A one-dimensional cluster A₃BC with contact forces

The real line holds three bosons A of mass 1, one particle B of mass 2 and one particle C of mass 2. H = Σpᵢ²/2mᵢ + Σgᵢⱼδ(xᵢ − xⱼ) over ten pairs (ħ = 1), where g(AA) = −2, g(AB) = −1, g(AC) = −2 and g(BC) = 2. Is A₃BC stable, and where is the bottom E of its spectrum?

Decimal bounds, including those on the margin of stability, are rounded outwards (lower ones down, upper ones up). Percentages come from the printed bounds.

A pair of reduced mass μ has the cusp exp(−κ|x|), with κ = −μg: κ(AA) = 2 × 1/2 = 1, κ(AB) = 1 × 2/3 = 2/3, κ(AC) = 2 × 2/3 = 4/3 and κ(BC) = −2 × 1 = −2. So A₂ is bound at −½ × 1 × 2 = −1, AB is bound at −½ × 2/3 × 1 = −1/3 and AC is bound at −½ × 4/3 × 2 = −4/3.

Hall–Post: the internal kinetic energy is the sum of the pairs' relative ones with weights (mᵢ + mⱼ)/7, and each weight divides that pair's energy. Dropping the BC repulsion leaves E ≥ −3 × 1/(2/7) − 3 × (1/3)/(3/7) − 3 × (4/3)/(3/7) = −133/6 ≥ −22.1667.

Barta: E is at least the least Hψ/ψ of any positive ψ. The product ψ of the ten cusps cancels every δ, and decays in each gap at the rate a = Σκ of the pairs spanning it. With vᵢ = −∂ᵢ ln ψ/mᵢ, the ten orderings up to reflection have
ordering | a | v | Hψ/ψ = −Σ½mv²
AAABC | 4, 6, 6, 2 | −4, −2, 0, 2, 1 | −15
AAACB | 4, 6, 6, 0 | −4, −2, 0, 3, 0 | −19
AABAC | 4, 6, 10/3, 2 | −4, −2, 4/3, 4/3, 1 | −41/3
AABCA | 4, 6, 10/3, 4 | −4, −2, 4/3, −1/3, 4 | −179/9
AACAB | 4, 6, 8/3, 0 | −4, −2, 5/3, 8/3, 0 | −49/3
AACBA | 4, 6, 8/3, 4 | −4, −2, 5/3, −2/3, 4 | −191/9
ABAAC | 4, 8/3, 10/3, 2 | −4, 2/3, −2/3, 4/3, 1 | −95/9
ABACA | 4, 8/3, 10/3, 4 | −4, 2/3, −2/3, −1/3, 4 | −151/9
ACAAB | 4, 10/3, 8/3, 0 | −4, 1/3, 2/3, 8/3, 0 | −107/9
BAAAC | 0, 8/3, 10/3, 2 | 0, −8/3, −2/3, 4/3, 1 | −17/3
The least value, in AACBA, proves E ≥ −191/9 ≥ −21.2223. The rate between B and A₃C is 0, so ψ is not normalizable and is no trial state.

The v need not be a gradient. Squaring ∂ᵢ + mᵢvᵢ proves E ≥ −max Σ½mv² whenever the separation speeds of two neighbours, before and after their exchange, add up to at least −2g: 4 for AA, 2 for AB, 4 for AC and −4 for BC. The optimum rounds to this, with v reversed and negated in mirror images.
ordering | v | Σ½mv²
AAABC | −3.68, −1.68, 0.32, 2.17, 0.34 | 13.0581
AAACB | −3.6, −1.6, 0.4, 2.28, 0.11 | 13.0505
AABAC | −3.87, −1.87, 0.74, 0.89, 1.68 | 13.00295
AABCA | −3.43, −1.43, 1.41, −0.39, 2.82 | 13.0213
AACAB | −3.73, −1.73, 0.52, 2.64, 0.89 | 13.0002
AACBA | −3.21, −1.21, 1.45, −0.75, 3 | 13.0491
ABAAC | −3.83, −0.31, −0.92, 1.08, 2.15 | 13.05945
ABACA | −3.62, 0, −0.84, 0.5, 3.43 | 13.03745
ACAAB | −3.67, −1.01, 0.74, 2.74, 1.12 | 13.03655
BAAAC | −1.3, −2.82, −0.82, 1.18, 2.52 | 13.049
In AACAB, for instance, AA has 2 × 2 = 4, AC has 2.25 + 1.75 = 4 with ACAAB, CA has 2.12 + 1.88 = 4 with AAACB and AB has −1.75 + 3.75 = 2 with AACBA. Hence E ≥ −13.05945.

For an upper bound, let the rate in a gap depend freely on the two groups that it separates: a = 3.7 for A–A₂BC, 1.3 for B–A₃C, 3.8 for C–A₃B, 5.6 for A₂–ABC, 4 for AB–A₂C, 4.8 for AC–A₂B and 5.7 for BC–A₃.
ordering | probability, rounded to sum to 1 | v | Σ½mv² | contacts Σga
AAABC | 0.0401 | −3.7, −1.9, −0.1, 0.95, 1.9 | 13.17 | −7.4 − 11.2 − 5.7 + 7.6 = −16.7
AAACB | 0.1173 | −3.7, −1.9, −0.1, 2.2, 0.65 | 13.92 | −7.4 − 11.2 − 11.4 + 2.6 = −27.4
AABAC | 0.0477 | −3.7, −1.9, 0.4, 1, 1.9 | 12.92 | −7.4 − 5.6 − 4.8 − 7.6 = −25.4
AABCA | 0.0489 | −3.7, −1.9, 0.4, 0.55, 3.7 | 15.96 | −7.4 − 5.6 + 9.6 − 7.4 = −10.8
AACAB | 0.1672 | −3.7, −1.9, 0.8, 2.7, 0.65 | 13.36 | −7.4 − 11.2 − 8 − 1.3 = −27.9
AACBA | 0.0587 | −3.7, −1.9, 0.8, 0.15, 3.7 | 16.16 | −7.4 − 11.2 + 8 − 3.7 = −14.3
ABAAC | 0.0667 | −3.7, −0.15, −0.8, 1, 1.9 | 11.30 | −3.7 − 4 − 9.6 − 7.6 = −24.9
ABACA | 0.0685 | −3.7, −0.15, −0.8, 0.55, 3.7 | 14.34 | −3.7 − 4 − 9.6 − 7.4 = −24.7
ACAAB | 0.1950 | −3.7, −0.55, 0.8, 2.7, 0.65 | 11.54 | −7.4 − 9.6 − 8 − 1.3 = −26.3
BAAAC | 0.1899 | −0.65, −2.7, −0.8, 1, 1.9 | 8.498 | −1.3 − 8 − 9.6 − 7.6 = −26.5
The unrounded entries give E ≤ −12.3022, and sums of 3, 8 and 24 such functions, with identical particles told apart and then symmetrized, give −12.3867, −12.5241 and −12.5629 (2.7 s).

Against E ≤ −12.5629, relative gaps are 76% for Hall–Post, 69% for Barta and 3.8% for the unrounded v, whose bound is −13.0353 (20 ms). Dropping the BC repulsion lowers that to −14.744. Uncertified, the optimum's multipliers (and the trial state) give probability 0.151 (0.184) to ACAAB, 0.157 (0.173) to AACAB and 0.110 (0.155) to BAAAC, the trial state's three likeliest orderings, while ⟨δ⟩ is 1.83 (1.81) for AA, 1.21 (1.06) for AB, 2.02 (2.05) for AC and 0.35 (0.64) for BC.

The same bound on the fragments gives thresholds of at least −11.6649 for B + A₃C, at least −6.5009 for C + A₃B, at least −5.6009 for A + A₂BC, at least −5.2224 for AB + A₂C, −4 for BC + A₃, at least −3.5006 for AC + A₂B and at least −2.6345 for A₂ + ABC. So A₃BC is stable, by at least 0.8980, or about 7.1% of |E|.